Vibrational levels v = 0 to 3 of ¹⁰B³¹P⁺

The ⁴Σ⁻ state of ¹⁰B³¹P⁺, not rotating and with electron spin ignored, is modelled in cm⁻¹ on the whole line by

H = −10.78 d²/dx² + V, V = 12490y² + 600y³ − 1400y⁴ − 500y⁵ + 600y⁶, y = 1 − e⁻ˣ < 1.

Here x = 2.2(r − 1.871) for a bond length r in Å, and the reduced mass 7.5668 u gives the kinetic coefficient K = 10.78. V was fitted to CCSD(T)/def2-TZVPP energies from 1.61 to 2.35 Å (rms error 5 cm⁻¹ about its unrounded minimum) and made to keep a single well outside that range; the rounded numbers define H.

Enclose the eigenvalues E₀ < … < E₃. Could a single Morse curve have these 4 levels? All claims are about this model, not about experiment.

Bounds, including derived ones and any figure marked "at least", are rounded outwards (lower ones down, upper ones up). Unless stated otherwise, widths and differences come from the printed numbers.

A lower bound on E₃ from a trial function needs one on E₄ first. The Morse curve M = 11680(y + 0.005)² − 8 lies under V, since V − M ≈ 7.708 − 116.8y + 810y² + 600y³ − 1400y⁴ − 500y⁵ + 600y⁶ is never negative for y ≤ 1 (Sturm's theorem). Its levels, 713.2255(v + ½) − 10.78(v + ½)² − 8, are lower bounds by the min–max principle: E₀ ≥ 345.9, E₁ ≥ 1037.5, E₂ ≥ 1707.6, E₃ ≥ 2356.2 and E₄ ≥ 2983.2.

As trial functions take φ_v = exp(−(33.29 − v)x − 33.7e⁻ˣ) L_v^(66.58 − 2v)(67.4e⁻ˣ), with L a Laguerre polynomial. They are the eigenfunctions of a Morse curve close to 12243(y + 0.00267)², and their mean energies ε and variances σ² are rational. Kato's inequalities, ε − σ²/(β − ε) ≤ E_v ≤ ε + σ²/(ε − α) for E_(v−1) ≤ α < ε < β ≤ E_(v+1), pass each level's best bound so far to its neighbour. Going down, the first step is 2423.8792 − 178.76/(2983.2 − 2423.8792) for E₃. Going up from E₀ ≤ 363.525, the first step is 1073.7742 + 59.52/710.2492 for E₁.

v | ε | σ² | lower | upper
0 | 363.5246 | 36.94 | 363.472 | 363.525
1 | 1073.7742 | 59.52 | 1073.687 | 1073.858
2 | 1760.5285 | 90.411 | 1760.392 | 1760.661
3 | 2423.8792 | 178.76 | 2423.559 | 2424.149

Lehmann's method uses all functions at once: if (H − λ)(H − 2983.2) is negative on a j-dimensional space, at least j levels lie between λ and 2983.2, and as at most 4 lie below that, E_(4−j) > λ. Take exp(−(30.29 + k)x − 33.7e⁻ˣ) for k = 0, …, N − 1, which span φ₀ to φ₃ at N = 4. With Ritz values from above, the widths, in parts per million of the fundamental (710.3 cm⁻¹), are as follows. The first row is the table above, and the others are taken before rounding. Only the first row's time includes optimizing the exponents.

functions | E₀ | E₁ | E₂ | E₃ | time
one each | 75 | 240 | 380 | 830 | 400 ms
N = 4 | 3.3 | 20 | 84 | 410 | 5 ms
N = 8 | <0.001 | <0.001 | 0.094 | 11 | 7 ms
N = 12 | <0.001 | <0.001 | <0.001 | 0.0025 | 10 ms

Combining the same 4 functions divides the width by 23 for E₀, and by 2.0 for E₃. For v = 1, ε is provably below E_v (by 0.0021), so the mean alone would have been a false upper bound. The best of these enclosures for ¹⁰B³¹P⁺, rounded outwards, are:

v | E_v | E_v − 2E_(v−1) + E_(v−2)
0 | [363.48863, 363.48864] | –
1 | [1073.77633, 1073.77634] | –
2 | [1760.51369, 1760.51370] | [−23.55036, −23.55032]
3 | [2423.80677, 2423.80678] | [−23.44430, −23.44426]

A Morse spectrum has equal second differences, so these levels are not one. Extrapolating it from the lowest three gives 3E₂ − 3E₁ + E₀ for v = 3. That lies in [2423.70068, 2423.70075], and is too low by at least 0.10 cm⁻¹.

Gaps and ratios use the printed bounds unless stated. Intermediate decimals and uncertified values are each rounded from full precision.